Three qubits on a triangle with antisymmetric exchange, and two modes with anisotropic and longitudinal coupling

With Pauli matrices X, Y, Z and untruncated oscillators a and b, in units of a's quantum,
H = Z₁ + Z₂ + Z₃ + 0.5(X₁Z₂ − Z₁X₂ − X₁Z₃ + Z₁X₃ + X₂Z₃ − Z₂X₃) + a†a + 0.5b†b + [(0.3(X₁ − X₂ + X₃) − 0.15i(Y₁ − Y₂ + Y₃))a† + h.c.] + (0.2(Z₁ + Z₃) − 0.4Z₂)(b + b†).
Bound the ground energy E from below, by sums of squares and by constraints on the ground state's moments.

Bounds are rounded outwards (lower ones down, upper ones up). Gaps and percentages come from the printed numbers, unless stated otherwise.

H is real. A Ritz state with up to 10 quanta gives E ≤ −3.052417, which is S ≈ 0.0524 below the uncoupled level at −3.000. Dropping the squares A†A with A = 0.3(X₁ − X₂ + X₃) − 0.15i(Y₁ − Y₂ + Y₃) + a and 0.5A†A with A = 0.4(Z₁ + Z₃) − 0.8Z₂ + b leaves −0.8175 + 0.91(Z₁ + Z₂ + Z₃) + 0.18(X₁X₂ − X₁X₃ + X₂X₃) + 0.5(X₁Z₂ − Z₁X₂ − X₁Z₃ + Z₁X₃ + X₂Z₃ − Z₂X₃) + 0.045(Y₁Y₂ − Y₁Y₃ + Y₂Y₃) + 0.32(Z₁Z₂ + Z₂Z₃) − 0.16Z₁Z₃, so E ≥ −3.3988, a gap of 6.6 S.

Any other squares A†A may be dropped too, if what remains acts on the qubits alone. Letting A combine a, a†, b, b† and qubit operators of the same symmetry gives −3.1619, closing 68% of that gap. Further terms in A, the best pair first, with the runners-up in brackets:
iY₂a and iY₂a†: −3.1031, 85% closed (in their place, the pair with iY₂b would reach about −3.1031 and that with iZ₁Y₂a −3.1132).
Z₂b and Z₂b†: −3.0827, 91% closed (in their place, the pair with Z₁Z₂b would reach about −3.0853 and that with Z₂Z₃b −3.0853).
Z₁Z₃b and Z₁Z₃b†: −3.0734, 94% closed (in their place, the pair with X₂a would reach about −3.0745 and that with Z₁Z₂Z₃b −3.0747).
X₂a and X₂a†: −3.0652, 96% closed (in their place, the pair with Z₁X₂a would reach about −3.0674 and that with X₂Z₃a −3.0674).
iX₁Y₂Z₃b and iX₁Y₂Z₃b†: −3.0630, 97% closed (in their place, the pair with iZ₁Y₂X₃b would reach about −3.0630 and that with iX₁Y₂b −3.0630).

Allowing every A that is linear in the oscillators is the same as minimizing ⟨H⟩ over moments of degree 2 with all ⟨A†A⟩ ≥ 0, and gives −3.0543. An eigenstate also has ⟨[H, O]⟩ = 0, which that optimum violates. Of the most violated cases, these four gain most, with shares from unrounded bounds:
[H, Z₂b] = 0.4 − 0.2(Z₁Z₂ + Z₂Z₃) − 0.5Z₂b + i(Z₁Y₂b − Y₂Z₃b) + 0.3(X₂ab − X₂a†b) + 0.6i(Y₂ab + Y₂a†b) has the mean −0.019. Imposed alone, it closes 20% of what is left.
[H, Z₁X₃b] = −0.2X₃ + 0.2iZ₁Y₃ + 0.4Z₁Z₂X₃ − 0.5Z₁X₃b + 2iZ₁Y₃b − i(Y₁Z₂X₃b − Z₁X₂Y₃b) − 0.3(X₁X₃ab − X₁X₃a†b − Z₁Z₃ab + Z₁Z₃a†b) − 0.6i(Y₁X₃ab + Y₁X₃a†b) + 0.4i(Z₁Y₃b² + Z₁Y₃b†b) has the mean 0.023. Imposed alone, it closes 10% of what is left.
[H, X₁Z₃b] = −0.2X₁ + 0.2iY₁Z₃ + 0.4X₁Z₂Z₃ − 0.5X₁Z₃b + 2iY₁Z₃b + i(X₁Z₂Y₃b − Y₁X₂Z₃b) − 0.3(X₁X₃ab − X₁X₃a†b − Z₁Z₃ab + Z₁Z₃a†b) − 0.6i(X₁Y₃ab + X₁Y₃a†b) + 0.4i(Y₁Z₃b² + Y₁Z₃b†b) has the mean −0.023. Imposed alone, it closes 10% of what is left.
[H, X₁b] = 0.2iY₁ + 0.4X₁Z₂ − 0.2X₁Z₃ − 0.5X₁b + 2iY₁b − i(Y₁X₂b − Y₁X₃b) + 0.3(Z₁ab − Z₁a†b) + 0.4i(Y₁b² + Y₁b†b) has the mean 0.022. Imposed alone, it closes 9.5% of what is left.
A ground state has ⟨O†[H, O]⟩ ≥ 0 as well, since O cannot lower its energy. The cases that limit the fourth moments are
O = a²: ⟨0.6(X₁a†²a − X₂a†²a + X₃a†²a) − 0.3i(Y₁a†²a − Y₂a†²a + Y₃a†²a) + 2a†²a²⟩ ≤ 0.
O = ab: ⟨0.2(Z₁a†b†a + Z₃a†b†a) − 0.4Z₂a†b†a + 0.3(X₁a†b†b − X₂a†b†b + X₃a†b†b) − 0.15i(Y₁a†b†b − Y₂a†b†b + Y₃a†b†b) + 1.5a†b†ab⟩ ≤ 0.
O = b²: ⟨0.4(Z₁b†²b + Z₃b†²b) − 0.8Z₂b†²b + b†²b²⟩ ≤ 0.

In the table O runs over the products whose commutator fits the degree, and ⟨Oᵢ†[H, Oⱼ]⟩ is a positive matrix. A row keeps the bound from a subset of its constraints if that came out higher.
constraints | moments | lower bound | gap/S | time
degree 2: squares | 491 | −3.0543 | 0.036 | 0.3 s
and [H, O] | 491 | −3.05303 | 0.012 | 0.4 s
and O†[H, O] | 491 | −3.05303 | 0.012 | 1 s
degree 4: squares alone | 2263 | −3.0543 | 0.036 | 20 s
and O†[H, O] for O = a², ab, b² | 2263 | −3.052468 | 9.7e-4 | 20 s
and [H, O] | 2263 | −3.052431 | 2.7e-4 | 30 s
and O†[H, O] | 2263 | −3.052431* | 2.7e-4 | 300 s
*Proved, but the solver was too inaccurate to tell whether these constraints give more.
Squares of degree 4 alone gain nothing, as their quartic terms cannot cancel. The solver's residuals are bounded with the ground state's ‖aᵏψ‖ ≤ 1.35ᵏ and ‖bᵏψ‖ ≤ 1.6ᵏ, which follow from taking those powers for O.

With ⟨H⟩ held below the Ritz bound, the sixth row encloses these moments of the equal mixture of ground states:
moment | first row's optimum (uncertified) | proved
⟨Z₁⟩ | −0.919 | [−0.957, −0.951]
⟨Z₂⟩ | −0.568 | [−0.944, −0.936]
⟨Z₃⟩ | −0.919 | [−0.957, −0.951]
⟨X₁Z₂⟩ | −0.028 | [0.07, 0.09]
⟨Z₁X₂⟩ | 0.060 | [0.00, 0.06]
⟨X₁Z₃⟩ | 0.204 | [0.11, 0.14]
⟨Z₁X₃⟩ | −0.204 | [−0.14, −0.11]
⟨X₂Z₃⟩ | −0.060 | [−0.06, 0.00]
⟨Z₂X₃⟩ | 0.028 | [−0.09, −0.07]